Two-electron density-matrix bounds for quintet MnH at 2.7 Å, (8e, 7o)

The bond is stretched from 1.59 to 2.7 Å. H is the Coulomb Hamiltonian of 8 electrons in the 7 natural orbitals of a ⁵A₁ CASSCF/def2-TZVP solution, with 9 inner orbitals (5 a₁, 2 b₁, 2 b₂) kept full. This finite model is defined by its integrals in double precision, and its lower bounds say nothing about the continuum.

Orbitals (C2v labels; main atomic weights):
1 (a₁): Mn 4sσ
2 (a₁): σ; Mn 3d 52%, H 1s 44%
3 (a₁), 4 (a₂): Mn 3dδ
5 (b₁), 6 (b₂): Mn 3dπ
7 (a₁): σ*; H 1s 48%, Mn 3d 48%

The determinant Φ with occupations |2211110⟩ and unpaired spins up lies at −1150.0662 hartree. E is H's lowest quintet eigenvalue, in millihartree (mEh) from there, and −E will be called the correlation energy. How closely does each positivity condition bound E, and what does it forbid?

Energy bounds are rounded outwards (lower ones down, upper ones up). The gaps and percentages that follow come from the printed numbers, and are rounded up where marked ≤ and down where marked ≥.

⟨H⟩ is linear in the one- and two-electron density matrices (the moments), so its minimum under conditions that every state obeys is a lower bound, here certified in interval arithmetic. The minimizing moments are called the optimum. With annihilators a, occupations n = a†a and their total N, ⟨B†B⟩ ≥ 0 for any linear combination B of monomials aa (D), a†a† (Q) or a†a (G). For aaa (T1), the three-electron terms cancel in ⟨B†B + BB†⟩ ≥ 0. With S_z = S = 2, the sum rules are ⟨X(N↑ − 6)⟩ = ⟨X(N↓ − 2)⟩ = ⟨XS₊⟩ = 0 for X = 1 or a†a. They fix 15 ↑↑, 12 ↑↓ and 1 ↓↓ electron pairs, and 0, 5 and 10 hole pairs. The 513 distinct moments fill blocks of these sizes.
operators | A₁ | A₂ | B₁ | B₂
D, Q, ΔS_z = 0 | 19 | 10 | 10 | 10
D, Q, ΔS_z = ±1 | 6 | 5 | 5 | 5
G, ΔS_z = 0 | 38 | 20 | 20 | 20
G, ΔS_z = ±1 | 19 | 10 | 10 | 10
T1, ΔS_z = ±1/2 | 39 | 36 | 36 | 36
T1, ΔS_z = ±3/2 | 5 | 10 | 10 | 10

Full CI (35 ⁵A₁ functions) gives a state Ψ with the leading weights |2111111⟩ 0.388, |2211110⟩ 0.358, |2011112⟩ 0.254 and occupations 2.000, 1.104, 1.000, 1.000, 1.000, 1.000, 0.897. With such a weight, Φ may lie well above the Hartree–Fock determinant, which would make relative gaps look smaller. Ψ proves E ≤ −273.0837 and is numerically exact, so a lower bound's gap to that is its own slack. Among cheaper upper bounds, CISD (30 functions) gives −273.0837, with excitations counted by orbital occupations.

In the ladder, Pauli caps each spin orbital at one electron. An eigenvalue is the least value of a condition's mean square over B with coefficients of norm 1, and the last column has those below −10⁻⁵ of the next two conditions, at each optimum.
conditions | E ≥ | gap | gap over −E | seconds | eigenvalues
D | −3813 | 3539.9163 | 1296% | 0.09 | Q −3.0, G −10
D+Pauli | −2192 | 1918.9163 | 703% | 0.1 | Q −1.0, G −4.0
DQ | −380.1 | 107.0163 | 39% | 0.1 | G −0.51, T1 −0.50
DG | −277.69 | 4.6063 | 1.7% | 0.3 | Q −0.071, T1 −0.056
DQG | −273.0843 | 0.0006 | 0.00022% | 0.3 | –
DQG+T1 | −273.0838 | 0.0001 | ≤ 0.000037% | 0.7 | –

The D+Pauli optimum violates Q, for example on orbitals 3, 4 [Mn 3dδ]. For B = a†₃↑a†₄↑, B†B = (1−n₃↑)(1−n₄↑) = 1 − n₃↑ − n₄↑ + n₃↑n₄↑ has the rounded mean 0.000 in Ψ, but −1.000 in that optimum. In all, Q closes 94% of the D+Pauli gap. Imposing this inequality alone gains next to nothing. All of Q on these 2 orbitals gives E ≥ −2190, or 0.1% of the gain from Q.

The DQ optimum violates G, for example on orbitals 1 [Mn 4sσ], 2 [σ] and 7 [σ*]. Take B₁ = a†₇↑a₁↓ and B₂ = a†₂↑a₁↓.
rounded mean of | Ψ | DQ
B₁†B₁ = n₁↓(1−n₇↑) = n₁↓ − n₁↓n₇↑ | 0.487 | 0.149
B₂†B₂ = n₁↓(1−n₂↑) = n₁↓ − n₁↓n₂↑ | 0.383 | 0.102
B₁†B₂ = −n₁↓a†₂↑a₇↑ | 0.396 | 0.373
In the last column the cross term's size exceeds the Cauchy–Schwarz limit √(0.149×0.102) = 0.123. For B = B₁ − B₂, ⟨B†B⟩ = 0.149 + 0.102 − 2×0.373 = −0.495, against 0.078 in Ψ. In all, G closes 99.999% of the DQ gap. Imposing this 2×2 block alone gives E ≥ −379.7, or 0.4% of the gain from G. All of G on these 3 orbitals gives E ≥ −358.0, or 21% of that gain.

The DG optimum violates Q, for example on orbital 1 [Mn 4sσ]. For B = a†₁↑a†₁↓, B†B = (1−n₁↑)(1−n₁↓) = 1 − n₁↑ − n₁↓ + n₁↑n₁↓ has the rounded mean 0.000 in Ψ, but −0.025 in that optimum. In all, Q closes 99.99% of the DG gap. Imposing this inequality alone gives E ≥ −276.06, or 35% of the gain from Q.

The optima's moments, here and above, are uncertified. In this selection, n with no arrow counts both spins, and S is an orbital's spin.
rounded mean of | Ψ | DQG+T1 | DQG | DQ
n₁ | 2.000 | 2.000 | 2.000 | 1.286
n₂ | 1.104 | 1.104 | 1.104 | 1.111
n₃, n₄ | 1.000 | 1.000 | 1.000 | 1.189
n₅, n₆ | 1.000 | 1.000 | 1.000 | 1.099
n₇ | 0.897 | 0.897 | 0.897 | 1.027
a†₇↑a†₇↓a₂↓a₂↑ | −0.302 | −0.302 | −0.302 | −0.180
S₃·S₄ | 0.250 | 0.250 | 0.250 | 0.125
S₂·S₇ | 0.097 | 0.097 | 0.097 | 0.092

So −273.0838 ≤ E ≤ −273.0837. CISD provably holds at least 273.0837/273.0843 ≥ 99.9% of the correlation energy by DQG, and 273.0837/273.0838 ≥ 99.9% by DQG+T1.